Is K₂O linear or bent?

Let ρ be the departure of the K–O–K angle of K₂O from 180°, in radians, and model the bend as motion in a whole plane with radius ρ. In cm⁻¹,

H = −0.963∇² + V, V = 732ρ² + 692ρ⁴.

V was fitted to MP2/def2-TZVPP energies along a relaxed scan to ρ = 1.1 (rms error 3 cm⁻¹), and K = 0.963 comes from the mass-weighted length of that path's inner part; the rounded numbers define H. Its levels E(n, ℓ) have n radial nodes and angular momentum ℓ. Bound γ = 1 − 4[E(0,1) − E(0,0)]/[E(1,0) − E(0,0)], which is −1 for a harmonic linear molecule and +1 for a rigidly bent one. All claims are about this model, not about experiment.

Bounds, including derived ones, are rounded outwards (lower ones down, upper ones up). Slacks come from the printed numbers.

V is lowest at 180°, with harmonic quantum 2√(0.963·732) = 53.10. Put t = ρ². The uncertainty relation in sector ℓ is ⟨−∇²⟩⟨t⟩ ≥ (ℓ + 1)², so a line under V(t) gives a bound. V exceeds its tangent at t = b by 692(t − b)². For ℓ = 0, b = 0.04 gives −1.107 + 2√(0.963·787.36), so E(0,0) ≥ 53.96. For ℓ = 1, b = 0.07 gives −3.39 + 4√(0.963·828.88), so E(0,1) ≥ 109.6. For ℓ = 2, b = 0.1 gives −6.92 + 6√(0.963·870.4), so E(0,2) ≥ 166.7.

From above, the radial function ρ^p exp(−kt) has ⟨tʲ⟩ = (p + 1)…(p + j)/(2k)ʲ and kinetic energy 2Kk(1 + ℓ²/p), or 2Kk at ℓ = 0. For ℓ = 0, p = 0 and k = 14.6 give kinetic energy 28.1196 and ⟨V⟩ = 25.0685 + 1.6232, so E(0,0) ≤ 54.812. For ℓ = 1, p = 1 and k = 15 give kinetic energy 57.7800 and ⟨V⟩ = 48.8000 + 4.6133, so E(0,1) ≤ 111.194. For ℓ = 2, p = 2 and k = 15.4 give kinetic energy 88.9812 and ⟨V⟩ = 71.2987 + 8.7536, so E(0,2) ≤ 169.034.

Barta's bound, the least local energy Hψ/ψ of a nodeless radial function, can follow the shape of V. The function exp(−24.205t)(1 + 0.624t)^16 has local energy

(54.7793 + 69.3443t − 12.9236t² + 269.889t³ + 269.448t⁴)/(1 + 0.624t)²,

which dips to 54.7793 at t = 0 and 54.7767 at t = 0.059. The table gives its minimum, checked by Sturm's theorem, and each bound's slack, which is its distance to the opposite bound in the last row of the final table, relative to the zero-point energy 54.80.

ℓ | Barta's function | bound | slack | slack of the tangent | slack from above
0 | exp(−24.205t)(1 + 0.624t)^16 | 54.776 | 0.044% | 1.5% | 0.022%
1 | ρ exp(−23.65t)(1 + 0.659t)^14 | 111.074 | 0.17% | 2.9% | 0.053%
2 | ρ² exp(−29.6765t)(1 + 0.407t)^37 | 168.918 | 0.12% | 4.2% | 0.093%

E(1,0) has a node, so Barta's bound does not reach it. Write V = −19.9988 + 967.28ρ² + 692(ρ² − 0.17)², and replace the square of R = ρ² − 0.17 by RPR ≤ R², where P projects on N states of the oscillator in front, as Bazley and Fox do. That lowers every level and leaves a finite matrix. With Ritz values from above, in N + 1 states:

N | E(0,0) | E(0,1) | E(0,2) | E(1,0) | γ | time
1 | [54.22, 54.81] | [109.8, 111.2] | [166.9, 169.1] | [163.8, 170.7] | [−1.10, −0.88] | 9 ms
2 | [54.7952, 54.8003] | [111.1584, 111.1649] | [168.9792, 168.9834] | [167.8, 170.6] | [−0.996, −0.946] | 10 ms
3 | [54.79997, 54.80016] | [111.16393, 111.16476] | [168.9813, 168.9834] | [170.4871, 170.4936] | [−0.94888, −0.94872] | 10 ms
4 | [54.800148, 54.800150] | [111.16473, 111.16474] | [168.98324, 168.98326] | [170.4903, 170.4936] | [−0.948813, −0.948756] | 10 ms
5 | [54.800149, 54.800150] | [111.16473, 111.16474] | [168.98325, 168.98326] | [170.49347, 170.49348] | [−0.948759, −0.948758] | 10 ms

So in this model K₂O is close to the linear limit. E(1,0) − E(0,2), which is zero for an oscillator, lies in [1.5102, 1.5103]; first order in 692ρ⁴ gives 2·692·0.963/732 = 1.82.

Gaps and ratios use the printed bounds unless stated. Intermediate decimals and uncertified values are each rounded from full precision. The verdict uses the row N = 5.